Replacing the long-range repulsion in the anion of p-quinone methide by a short-range lower bound

The neutral parent is C₇H₆O, with the SMILES C=C1C=CC(=O)C=C1. Its eight heavy atoms, numbered in that order, have one π orbital each, and the eight bonds are 1–2–3–4–5–6, 7–8, 2–8 and 5–7. The Hamiltonian is H = −t Σ hᵢⱼ + Σ εᵢnᵢ + U Σ nᵢ↑nᵢ↓ + Σ Vᵢⱼ(nᵢ − 1)(nⱼ − 1), where hᵢⱼ = Σσ (c†ᵢσ cⱼσ + h.c.) hops along a bond. Here t = 2.4 eV and U = 11.26 eV. The site energy εᵢ is −4 eV on oxygen 6, and 0 elsewhere. The geometry is idealized as flat, with bonds of 1.4 Å, regular rings and radial bonds from the rings. The last sum has each pair of atoms once. At r Å apart, Vᵢⱼ is Ohno's form U/√(1 + (Ur/14.4)²) rounded to 0.01 eV, which at the shortest distances gives 7.59 eV at 1.40 Å, 5.25 eV at 2.425 Å and 4.68 eV at 2.80 Å.

E₀ is the lowest energy of this finite Pariser–Parr–Pople model with nine π electrons. How much of the repulsion can a short-range model keep, while staying below it as an operator?

Bounds are rounded outwards (lower ones down, upper ones up), and the uniform repulsion W is rounded down. Errors come from the printed numbers.

Up to one-body terms the repulsion is ½Σᵢⱼ Vᵢⱼnᵢnⱼ, with Vᵢᵢ = U. Its rows for inequivalent atoms are:
atom 1: 11.26, 7.59, 5.25, 3.67, 3.28, 2.51, 3.67, 5.25
atom 2: 7.59, 11.26, 7.59, 5.25, 4.68, 3.28, 5.25, 7.59
atom 3: 5.25, 7.59, 11.26, 7.59, 5.25, 3.67, 4.68, 5.25
atom 4: 3.67, 5.25, 7.59, 11.26, 7.59, 5.25, 5.25, 4.68
atom 5: 3.28, 4.68, 5.25, 7.59, 11.26, 7.59, 7.59, 5.25
atom 6: 2.51, 3.28, 3.67, 5.25, 7.59, 11.26, 5.25, 3.67

Put xᵢ = nᵢ − ρᵢ, with ρ = (1.15, 1.06, 1.04, 1.08, 0.78, 1.77, 1.08, 1.04) rounded from the symmetry-averaged density of H's numerical ground state, so that Σxᵢ = 0; all eigenvalues below are on such neutral vectors. If V − W is positive semidefinite on them, dropping ½x·(V − W)x can only lower the energy. This is Onsager's argument, and it leaves the repulsion W and a one-body potential. The simpler model's ground state, tried in the full H, also gives an upper bound. A uniform on-site W can be as large as V's least eigenvalue, 1.782 eV, whose charge pattern is (0.12, −0.47, 0.37, −0.37, 0.47, −0.12, −0.37, 0.37). With W = 1.78 eV, the dropped term's mean in H's numerical ground state is spread over V's eigenvectors as follows.

eigenvalue v | ⟨x²⟩ along it | ½(v − 1.78)⟨x²⟩
1.782 | 0.8155 | 0.001
2.597 | 0.5433 | 0.222
3.100 | 0.6069 | 0.401
4.125 | 0.3875 | 0.454
6.880 | 0.1997 | 0.509
8.920 | 0.1889 | 0.674
13.663 | 0.1365 | 0.811

A small semidefinite program then chooses, for each of two ranges, a W that is positive semidefinite on neutral vectors and makes that mean nearly least, and V − W ⪰ 0 is checked exactly after rounding. The table has one entry of each symmetry class where some W isn't 0.

atom or pair | V | W on-site | W up to one bond
1 | 11.26 | 5.91 | 4.40
2 | 11.26 | 0.17 | 1.37
3 | 11.26 | 2.50 | 6.00
4 | 11.26 | 2.52 | 6.00
5 | 11.26 | 0.20 | 1.49
6 | 11.26 | 5.75 | 4.31
1–2 | 7.59 | 0 | −0.47
2–3 | 7.59 | 0 | 0.61
3–4 | 7.59 | 0 | 2.91
4–5 | 7.59 | 0 | 0.64
5–6 | 7.59 | 0 | −0.40

Each interacting model's energy is certified by Cholesky factorization in every spin sector, in about 5.4 s. The best determinant found gives −13.023 eV, which is 0.766 eV above the last row's upper bound. Errors are measured from that bound, as shares of this correlation energy.

W | largest eigenvalue of V − W | dropped term's mean in H's state | Σ⟨nᵢ↑nᵢ↓⟩ in the simpler model | E₀ ≥ | E₀ ≤ | lower bound's error
none (Hartree) | 13.66 | 5.634 | 2.54 | −20.681 | −11.567 | 900%
uniform on-site | 11.88 | 3.072 | 2.40 | −17.404 | −12.919 | 472%
on-site | 11.02 | 2.352 | 2.36 | −16.454 | −13.373 | 348%
up to one bond | 10.67 | 0.907 | 2.30 | −14.850 | −13.562 | 139%
all of V | 0.00 | 0.000 | 2.28 | −13.790 | −13.789 | –

Cutting V off in the fluctuations x, while keeping the one-body potential, isn't safe. Taking U alone or U and the bonds' Vᵢⱼ as W leaves least eigenvalues of −9.48 and −10.21 eV in V − W, and gives energies of about −6.204 and −22.959 eV, the first of which is above E₀.